The anatomy of a DQG certificate for quartet MgAl, (5e, 8o)

The bond length is set to 2.51 Å. H is the Coulomb Hamiltonian of 5 electrons in the 8 natural orbitals of a ⁴A₂ CASSCF/def2-SVP solution, with 10 inner orbitals (6 a₁, 2 b₁, 2 b₂) kept full. This finite model is defined by its integrals in double precision, and its lower bounds say nothing about the continuum.

Orbitals (C2v labels; main atomic weights; outer means beyond the valence shells):
1 (a₁): σ; Al 3s 70%, Mg 3s 25%
2 (a₁): mixed σ; Mg 3s 52%, Al 3s 25%
3 (b₁), 4 (b₂): π; Al 3p 79%, Mg 3p 20%
5 (a₁): mixed σ; Al 3p 62%, Mg 3s 17%
6 (b₁), 7 (b₂): π*; Mg 3p 70%, Al 3p 20%, non-valence 10%
8 (a₁): outer σ

The determinant Φ with occupations |21110000⟩ and unpaired spins up lies at −441.2816 hartree. E is H's lowest quartet eigenvalue, in millihartree (mEh) from there, and −E will be called the correlation energy. Which spin and symmetry blocks of the D, Q and G conditions carry the lower bound, and which squares hold its slack?

Energy bounds are rounded outwards (lower ones down, upper ones up). The gaps and percentages that follow come from the printed numbers, except the channels' shares in Φ and Ψ, which are rounded to add up to 100%.

⟨H⟩ is linear in the one- and two-electron density matrices (the moments), so its minimum under conditions that every state obeys is a lower bound, here certified in interval arithmetic. The minimizing moments are called the optimum. With annihilators a, occupations n = a†a and their total N, ⟨B†B⟩ ≥ 0 for any linear combination B of monomials aa (D), a†a† (Q) or a†a (G). For aaa (T1) or a†aa (T2), the three-electron terms cancel in ⟨B†B + BB†⟩ ≥ 0. T2′ is ⟨B†B + CC†⟩ ≥ 0, where C is of type a†aa and B adds single annihilators to it. The moments are averaged over the quartet (Φ's and Ψ's below, too), and obey the sum rules ⟨S²⟩ = 15/4 and ⟨X(N − 5)⟩ = 0 for X = 1 or a†a. So the 5 electrons form 5/2 singlet and 15/2 triplet pairs, and the 11 holes 16 and 39. The singlet operators are P(p,q) = (a_p↑a_q↓ + a_q↑a_p↓)/√2, P(p,p) = a_p↑a_p↓ and C(p,q) = (a†_p↑a_q↑ + a†_p↓a_q↓)/√2, and the triplets are represented by R(p,q) = a_p↑a_q↑ and M(p,q) = a†_p↑a_q↓. Each condition thus splits into a singlet and a triplet channel, which are matrices with a row for each operator.

Full CI (144 ⁴A₂ functions) gives a state Ψ with the leading weights |21110000⟩ 0.907, |11111000⟩ 0.015, |12010100⟩ 0.011, |12100010⟩ 0.011, |01112000⟩ 0.0099, |10210100⟩ 0.0056 and occupations 1.906, 0.999, 0.980, 0.980, 0.054, 0.034, 0.034, 0.012. Another quartet lies only about 36 mEh higher, so an optimum may resemble a mixture of states more than Ψ. Ψ proves E ≤ −48.19 and is numerically exact, so a lower bound's gap to that is its own slack. DQG gives E ≥ −67.31 in 0.08 s, a gap of 19.12 mEh, or 40% of the correlation energy.

The multipliers found write H − L = Σ w B†B, with L the bound and w ≥ 0 in mEh, up to the sum rules and the spin average. So in Φ the squares add up to −L = 67.31 mEh. These are the largest, with the leading terms of each normalized B (all such details are uncertified).
block | terms of B that annihilate Φ | its other terms | w | ⟨B†B⟩ in Φ | product
G singlet A₁ | 0.46 C(1,2) + 0.42 C(3,6) − 0.42 C(4,7) + … | 0.16 C(2,1) − 0.15 C(5,2) + 0.14 C(6,3) − 0.14 C(7,4) + 0.07 C(2,2) + … | 554 | 0.047 | 26.0
D singlet A₁ | 0.46 P(5,5) + 0.42 P(8,8) − 0.37 P(1,8) + … | 0.17 P(1,1) + … | 190 | 0.030 | 5.70
G singlet A₁ | 0.61 C(1,5) − 0.50 C(2,8) + 0.28 C(2,5) + … | −0.30 C(2,2) + 0.17 C(1,1) + 0.14 C(5,1) + 0.07 C(5,2) + … | 195 | 0.026 | 5.07
G singlet B₁ | 0.64 C(1,3) + 0.54 C(2,6) + 0.45 C(3,8) + … | 0.15 C(3,1) + 0.11 C(6,2) + 0.06 C(8,3) + … | 258 | 0.019 | 4.90
That is 62% of the sum.

In Ψ they add up to the gap, and the bound would be exact if every B annihilated Ψ. These are the largest there.
block | terms of B that annihilate Φ | its other terms | w | ⟨B†B⟩ in Ψ | product
G singlet A₁ | 0.61 C(1,5) − 0.50 C(2,8) + 0.28 C(2,5) + … | −0.30 C(2,2) + 0.17 C(1,1) + 0.14 C(5,1) + 0.07 C(5,2) + … | 195 | 0.010 | 1.95
G singlet A₁ | 0.46 C(1,2) + 0.42 C(3,6) − 0.42 C(4,7) + … | 0.16 C(2,1) − 0.15 C(5,2) + 0.14 C(6,3) − 0.14 C(7,4) + 0.07 C(2,2) + … | 554 | 0.0027 | 1.50
G singlet B₁ | 0.64 C(1,3) + 0.54 C(2,6) + 0.45 C(3,8) + … | 0.15 C(3,1) + 0.11 C(6,2) + 0.06 C(8,3) + … | 258 | 0.0057 | 1.47
G singlet B₂ | 0.64 C(1,4) − 0.54 C(2,7) + 0.45 C(4,8) + … | 0.15 C(4,1) − 0.11 C(7,2) + 0.06 C(8,4) + … | 258 | 0.0057 | 1.47
That is 33% of the sum.

Each channel's share of those two sums, over all its squares before rounding, and the bound without it:
channel | rows | in Φ | in Ψ | E ≥ without it | factor on the gap
D singlet | 36 | 22% | 25% | −120.0 | ×3.76
D triplet | 28 | 1% | 3% | −68.6 | ×1.07
Q singlet | 36 | 5% | 11% | −69.5 | ×1.11
Q triplet | 28 | < 1% | < 1% | −67.31 | ×1.00
G singlet | 64 | 64% | 50% | −260 | ×11.1
G triplet | 64 | 8% | 11% | −69.9 | ×1.14

Without the G singlet, the optimum violates G, for example on orbitals 1 [σ], 2 [mixed σ], 3 [π] and 6 [π*]. Take B₁ = a†₆↑a₂↑ and B₂ = a†₁↑a₃↑.
rounded mean of | Ψ | optimum
B₁†B₁ = n₂↑(1−n₆↑) = n₂↑ − n₂↑n₆↑ | 0.491 | 0.650
B₂†B₂ = (1−n₁↑)n₃↑ = n₃↑ − n₁↑n₃↑ | 0.018 | −0.036
B₁†B₂ = a†₂↑a₆↑a†₁↑a₃↑ = a†₁↑a†₂↑a₆↑a₃↑ | −0.013 | −0.308
The last column's −0.036 for B₂ is already impossible, and the cross term makes it worse. For B = B₁ + 2B₂, ⟨B†B⟩ = 0.650 − 4×0.036 − 4×0.308 = −0.726, against 0.511 in Ψ.

Without the D singlet, the optimum violates D, for example on orbital 3 [π]. For B = a₃↓a₃↑, B†B = n₃↑n₃↓ has the mean 0.006 in Ψ, but −0.114 in that optimum.

Without the G triplet, the optimum violates G, for example on orbital 1 [σ]. For B = a†₁↑a₁↓, B†B = (1−n₁↑)n₁↓ = n₁↓ − n₁↑n₁↓ has the mean 0.031 in Ψ, but −0.006 in that optimum.

Without the Q singlet, the optimum violates Q, for example on orbitals 1 [σ] and 3, 4 [π]. Take B₁ = a†₃↑a†₃↓, B₂ = a†₄↑a†₄↓ and B₃ = a†₁↑a†₁↓.
rounded mean of | Ψ | optimum
B₁†B₁ = (1−n₃↑)(1−n₃↓) = 1 − n₃↑ − n₃↓ + n₃↑n₃↓ | 0.026 | 0.097
B₂†B₂ = (1−n₄↑)(1−n₄↓) = 1 − n₄↑ − n₄↓ + n₄↑n₄↓ | 0.026 | 0.097
B₃†B₃ = (1−n₁↑)(1−n₁↓) = 1 − n₁↑ − n₁↓ + n₁↑n₁↓ | 0.016 | 0.071
B₁†B₂ = a₃↓a₃↑a†₄↑a†₄↓ = a†₄↑a†₄↓a₃↓a₃↑ | 0.000 | 0.009
B₁†B₃ = a₃↓a₃↑a†₁↑a†₁↓ = a†₁↑a†₁↓a₃↓a₃↑ | 0.000 | −0.084
B₂†B₃ = a₄↓a₄↑a†₁↑a†₁↓ = a†₁↑a†₁↓a₄↓a₄↑ | 0.000 | −0.084
For B = B₁ + B₂ + 2B₃, the last column gives ⟨B†B⟩ = 0.097 + 0.097 + 4×0.071 + 2×0.009 − 4×0.084 − 4×0.084 = −0.176, against 0.116 in Ψ.

Without the D triplet, the optimum violates D, for example on orbitals 3 [π] and 6 [π*]. For B = a₆↑a₃↑, B†B = n₃↑n₆↑ has the mean 0.004 in Ψ, but −0.006 in that optimum.

Dropping a single symmetry block of G gives these lower bounds, and factors on the gap.
symmetry | rows | singlet | triplet
A₁ | 24 | −200.5 (×7.97) | −68.7 (×1.07)
A₂ | 8 | −69.6 (×1.12) | −67.31 (×1.00)
B₁ | 16 | −93.0 (×2.34) | −68.3 (×1.05)
B₂ | 16 | −93.0 (×2.34) | −68.3 (×1.05)

Adding three-index channels to DQG, one at a time:
added | rows | E ≥ | gap closed | seconds
T1 doublet | 168 | −62.06 | 27% | 0.2
T1 quartet | 56 | −67.31 | 0% | 0.09
T2′ doublet | 520 | −53.45 | 72% | 0.9
T2′ quartet | 224 | −66.67 | 3.3% | 0.2
all four | 968 | −53.38 | 73% | 1.2